Density-matrix bounds for cis-difluorodiazene (FNNF) as F1–N1–N2 bends, (8e, 7o)

The model geometry is planar C2v, with these bond lengths in Å: N1–F1, N2–F2 1.36; N1–N2 1.21. Angle: F1–N1–N2 115°. Dihedral: F1–N1–N2–F2 0°. From there the angle F1–N1–N2 is set to θ = 90°, 105°, 120°, 135°, 150°, 165° and 180°, the two arms turning rigidly in the molecular plane. At each point H is the Coulomb Hamiltonian of 8 electrons in the 7 natural orbitals of a ¹A′ CASSCF/cc-pVDZ solution, with 12 inner orbitals (10 a′, 2 a″) kept full. This finite model is defined by its integrals in double precision, and its lower bounds say nothing about the continuum.

Orbitals at 120° (Cs labels; main atomic weights):
1 (a′): σ*(N1–N2); N1 2s 29%, N2 2s 28%, N2 2p 20%
2 (a′): σ(N1–N2); N2 2p 45%, N1 2p 45%
3 (a′): σ(N1–F1); F1 2p 62%, N1 2p 33%
4 (a″): π(N1–N2); N2 2p 49%, N1 2p 48%
5 (a″): π*(N1–N2); N1 2p 48%, N2 2p 47%
6 (a′): σ*(N1–F1); N1 2p 41%, F1 2p 31%
7 (a′): σ*(N1–N2); N1 2p 37%, N2 2p 25%, N2 2s 20%

E(θ) is H's lowest singlet eigenvalue, in millihartree (mEh) from −307.593 hartree. The correlation energy will mean its depth below the restricted Hartree–Fock solution of H that is reached from Φ, the closed-shell determinant of these orbitals with most weight in that state. How do the lower bounds hold up along this path, and do MP2 or coupled cluster fall below them?

Energy bounds are rounded outwards (lower ones down, upper ones up), and MP2, CCSD and CCSD(T) energies towards E. The bounds' gaps, and the percentages that follow, come from the printed numbers.

⟨H⟩ is linear in the one- and two-electron density matrices (the moments), so its minimum under conditions that every state obeys is a lower bound, here certified in interval arithmetic. The minimizing moments are called the optimum. With annihilators a, occupations n = a†a and their total N, ⟨B†B⟩ ≥ 0 for any linear combination B of monomials aa (D), a†a† (Q) or a†a (G). For aaa (T1) or a†aa (T2), the three-electron terms cancel in ⟨B†B + BB†⟩ ≥ 0. The moments are spin-invariant, and obey the sum rules ⟨X(N − 8)⟩ = ⟨XS_z⟩ = 0 for X = 1 or a†a.

Full CI gives the trial state Ψ (¹A′), which is numerically exact, so the gaps below are the lower bounds' own slack.
θ | natural occupations | weight of Φ | correlation energy | E ≤
90° | 1.99 1.98 1.95 1.92 0.08 0.05 0.02 | 0.92 | 130 | −46.767
105° | 1.99 1.98 1.96 1.92 0.09 0.05 0.02 | 0.92 | 129 | −124.887
120° | 1.99 1.98 1.96 1.92 0.09 0.05 0.02 | 0.92 | 130 | −130.769
135° | 1.99 1.97 1.95 1.92 0.09 0.05 0.02 | 0.92 | 133 | −107.785
150° | 1.99 1.97 1.95 1.92 0.09 0.06 0.02 | 0.91 | 137 | −69.580
165° | 1.99 1.97 1.94 1.91 0.09 0.07 0.02 | 0.91 | 140 | −24.526
180° | 1.99 1.97 1.94 1.91 0.09 0.07 0.02 | 0.91 | 134 | 13.921

Lower bounds, with each gap as a share of the correlation energy:
θ | DQ | DQG | DQG+T1 | DQG+T1+T2
90° | −424 (290%) | −57.32 (8.1%) | −51.15 (3.4%) | −47.194 (0.33%)
105° | −489 (282%) | −134.71 (7.6%) | −128.79 (3.0%) | −125.269 (0.30%)
120° | −505 (288%) | −140.12 (7.2%) | −134.51 (2.9%) | −131.158 (0.30%)
135° | −501 (296%) | −117.29 (7.1%) | −111.75 (3.0%) | −108.215 (0.32%)
150° | −486 (304%) | −79.84 (7.5%) | −74.03 (3.2%) | −70.085 (0.37%)
165° | −457 (309%) | −35.99 (8.2%) | −29.60 (3.6%) | −25.120 (0.42%)
180° | −390 (301%) | 0.97 (9.7%) | 8.96 (3.7%) | 13.337 (0.44%)
mean seconds | 0.1 | 0.3 | 0.6 | 3.1

Next is the DQG optimum, uncertified. An eigenvalue is the least value of a condition's mean square over B with coefficients of norm 1 (– if above −10⁻⁵).
θ | DQG gap | largest difference from Ψ's occupations | T1 eigenvalue | T2 eigenvalue | gap closed by T1
90° | 10.553 | 0.016 | −0.0052 | −0.010 | 58%
105° | 9.823 | 0.015 | −0.0055 | −0.011 | 60%
120° | 9.351 | 0.016 | −0.0062 | −0.011 | 60%
135° | 9.505 | 0.017 | −0.0072 | −0.011 | 58%
150° | 10.26 | 0.018 | −0.0083 | −0.011 | 57%
165° | 11.464 | 0.019 | −0.0095 | −0.012 | 56%
180° | 12.951 | 0.016 | −0.0095 | −0.013 | 62%

At 120°, Ψ has the leading weights |2222000⟩ 0.923, |2220200⟩ 0.031, |2202020⟩ 0.019 (digits are occupations of that point's natural orbitals, in order). The DQG optimum violates T1, for example on orbitals 1 [σ*(N1–N2)], 2 [σ(N1–N2)], 3 [σ(N1–F1)], 6 [σ*(N1–F1)] and 7 [σ*(N1–N2)]. Take B₁ = a₇↑a₃↓a₁↑ and B₂ = a₆↑a₃↓a₂↑ (braces are anticommutators).
rounded mean of | Ψ | DQG
{B₁†, B₁} = n₁↑n₃↓n₇↑ + (1−n₁↑)(1−n₃↓)(1−n₇↑) = 1 − n₁↑ − n₃↓ − n₇↑ + n₁↑n₃↓ + n₁↑n₇↑ + n₃↓n₇↑ | 0.0099 | 0.0101
{B₂†, B₂} = n₂↑n₃↓n₆↑ + (1−n₂↑)(1−n₃↓)(1−n₆↑) | 0.0024 | −0.0003
{B₁†, B₂} = [n₃↓ + (1−n₃↓)]a†₁↑a†₇↑a₆↑a₂↑ = a†₁↑a†₇↑a₆↑a₂↑ | −0.0029 | −0.0040
The last column's −0.0003 for B₂ is already impossible, and the cross term makes it worse. For B = B₁ + 2B₂, ⟨B†B + BB†⟩ = 0.0101 − 4×0.0003 − 4×0.0040 = −0.0071, against 0.0079 in Ψ. Alone, this 2×2 block gives E ≥ −140.02, closing 1.1% of the gap.

That optimum also violates T2, for example on orbitals 3 [σ(N1–F1)], 4 [π(N1–N2)], 5 [π*(N1–N2)] and 6 [σ*(N1–F1)]. Take B₁ = a†₃↓a₆↑a₄↑ and B₂ = a†₃↓a₅↑a₃↑.
rounded mean of | Ψ | DQG
{B₁†, B₁} = (1−n₃↓)n₄↑n₆↑ + n₃↓(1−n₄↑)(1−n₆↑) = n₃↓ − n₃↓n₄↑ − n₃↓n₆↑ + n₄↑n₆↑ | 0.0572 | 0.0603
{B₂†, B₂} = n₃↑(1−n₃↓)n₅↑ + (1−n₃↑)n₃↓(1−n₅↑) | 0.0010 | −0.0004
{B₁†, B₂} = [(1−n₃↓) + n₃↓]a†₄↑a†₆↑a₅↑a₃↑ = a†₄↑a†₆↑a₅↑a₃↑ | −0.0051 | −0.0087
The last column's −0.0004 for B₂ is already impossible, and the cross term makes it worse. For B = B₁ + 5B₂, ⟨B†B + BB†⟩ = 0.0603 − 25×0.0004 − 10×0.0087 = −0.0367, against 0.0312 in Ψ. Alone, this 2×2 block gives E ≥ −140.03, closing 1.0% of the gap.

At 180°, where the DQG gap is largest in mEh, Ψ has the leading weights |2222000⟩ 0.912, |2220200⟩ 0.032, |2202020⟩ 0.021. The DQG optimum violates T1, for example on orbitals 2 [σ(N1–N2)], 3 [σ(N1–F1)], 6 [σ*(N1–F1)] and 7 [σ*(N1–N2)]. Take B₁ = a₇↑a₆↑a₃↑ and B₂ = a₇↑a₆↑a₂↑.
rounded mean of | Ψ | DQG
{B₁†, B₁} = n₃↑n₆↑n₇↑ + (1−n₃↑)(1−n₆↑)(1−n₇↑) = 1 − n₃↑ − n₆↑ − n₇↑ + n₃↑n₆↑ + n₃↑n₇↑ + n₆↑n₇↑ | 0.0006 | 0.0006
{B₂†, B₂} = n₂↑n₆↑n₇↑ + (1−n₂↑)(1−n₆↑)(1−n₇↑) | 0.0021 | 0.0002
{B₁†, B₂} = [n₆↑n₇↑ − (1−n₆↑)(1−n₇↑)]a†₃↑a₂↑ = −(1 − n₆↑ − n₇↑)a†₃↑a₂↑ | −0.0006 | −0.0018
In the last column the cross term's size exceeds the Cauchy–Schwarz limit √(0.0006×0.0002) = 0.0003. For B = B₁ + B₂, ⟨B†B + BB†⟩ = 0.0006 + 0.0002 − 2×0.0018 = −0.0028, against 0.0015 in Ψ. Alone, this 2×2 block gives E ≥ 1.04, closing 0.5% of the gap.

That optimum also violates T2, for example on orbitals 2 [σ(N1–N2)], 3 [σ(N1–F1)], 4 [π(N1–N2)], 5 [π*(N1–N2)] and 6 [σ*(N1–F1)]. Take B₁ = a†₆↓a₅↑a₃↑, B₂ = a†₆↓a₅↑a₂↑ and B₃ = a†₅↓a₅↑a₄↑.
rounded mean of | Ψ | DQG
{B₁†, B₁} = n₃↑n₅↑(1−n₆↓) + (1−n₃↑)(1−n₅↑)n₆↓ = n₆↓ + n₃↑n₅↑ − n₃↑n₆↓ − n₅↑n₆↓ | 0.0633 | 0.0579
{B₂†, B₂} = n₂↑n₅↑(1−n₆↓) + (1−n₂↑)(1−n₅↑)n₆↓ | 0.0401 | 0.0398
{B₃†, B₃} = n₄↑n₅↑(1−n₅↓) + (1−n₄↑)(1−n₅↑)n₅↓ | 0.0036 | 0.0029
{B₁†, B₂} = [n₅↑(1−n₆↓) − (1−n₅↑)n₆↓]a†₃↑a₂↑ = (n₅↑ − n₆↓)a†₃↑a₂↑ | −0.0020 | 0.0002
{B₁†, B₃} = −[n₅↑ + (1−n₅↑)]a†₃↑a†₅↓a₆↓a₄↑ = −a†₃↑a†₅↓a₆↓a₄↑ | 0.0064 | 0.0109
{B₂†, B₃} = −[n₅↑ + (1−n₅↑)]a†₂↑a†₅↓a₆↓a₄↑ = −a†₂↑a†₅↓a₆↓a₄↑ | −0.0069 | −0.0113
For B = B₁ − B₂ − 4B₃, the last column gives ⟨B†B + BB†⟩ = 0.0579 + 0.0398 + 16×0.0029 − 2×0.0002 − 8×0.0109 − 8×0.0113 = −0.0339, against 0.0586 in Ψ. Alone, this 3×3 block gives E ≥ 1.02, closing 0.4% of the gap.

MP2, CCSD (iterated from the CISD amplitudes) and CCSD(T) are floating-point values for the same H, on the restricted Hartree–Fock solution that Φ relaxes to.
θ | HOMO–LUMO gap (hartree) | MP2 | CCSD | CCSD(T)
90° | 0.78 | −21.0 | −45.73 | −46.25
105° | 0.78 | −98.6 | −124.00 | −124.40
120° | 0.78 | −103.9 | −129.78 | −130.26
135° | 0.76 | −79.7 | −106.58 | −107.22
150° | 0.74 | −39.7 | −68.08 | −68.94
165° | 0.72 | 7.7 | −22.78 | −23.84
180° | 0.74 | 46.6 | 15.54 | 14.55
All the values shown lie above the upper bounds, and so above E.

One point's lower bound and another's upper bound enclose E(180°) − E(120°), which the trial energies put at 144.69.
conditions | at least | at most | width over that
DQG | 0.97 − (−130.769) = 131.739 | 13.921 − (−140.12) = 154.041 | 15%
DQG+T1 | 8.96 − (−130.769) = 139.729 | 13.921 − (−134.51) = 148.431 | 6.0%
DQG+T1+T2 | 13.337 − (−130.769) = 144.106 | 13.921 − (−131.158) = 145.079 | 0.67%
DQG+T1 proves that 120° is the lowest of these points in this orbital space, whereas DQG cannot rule out 105°.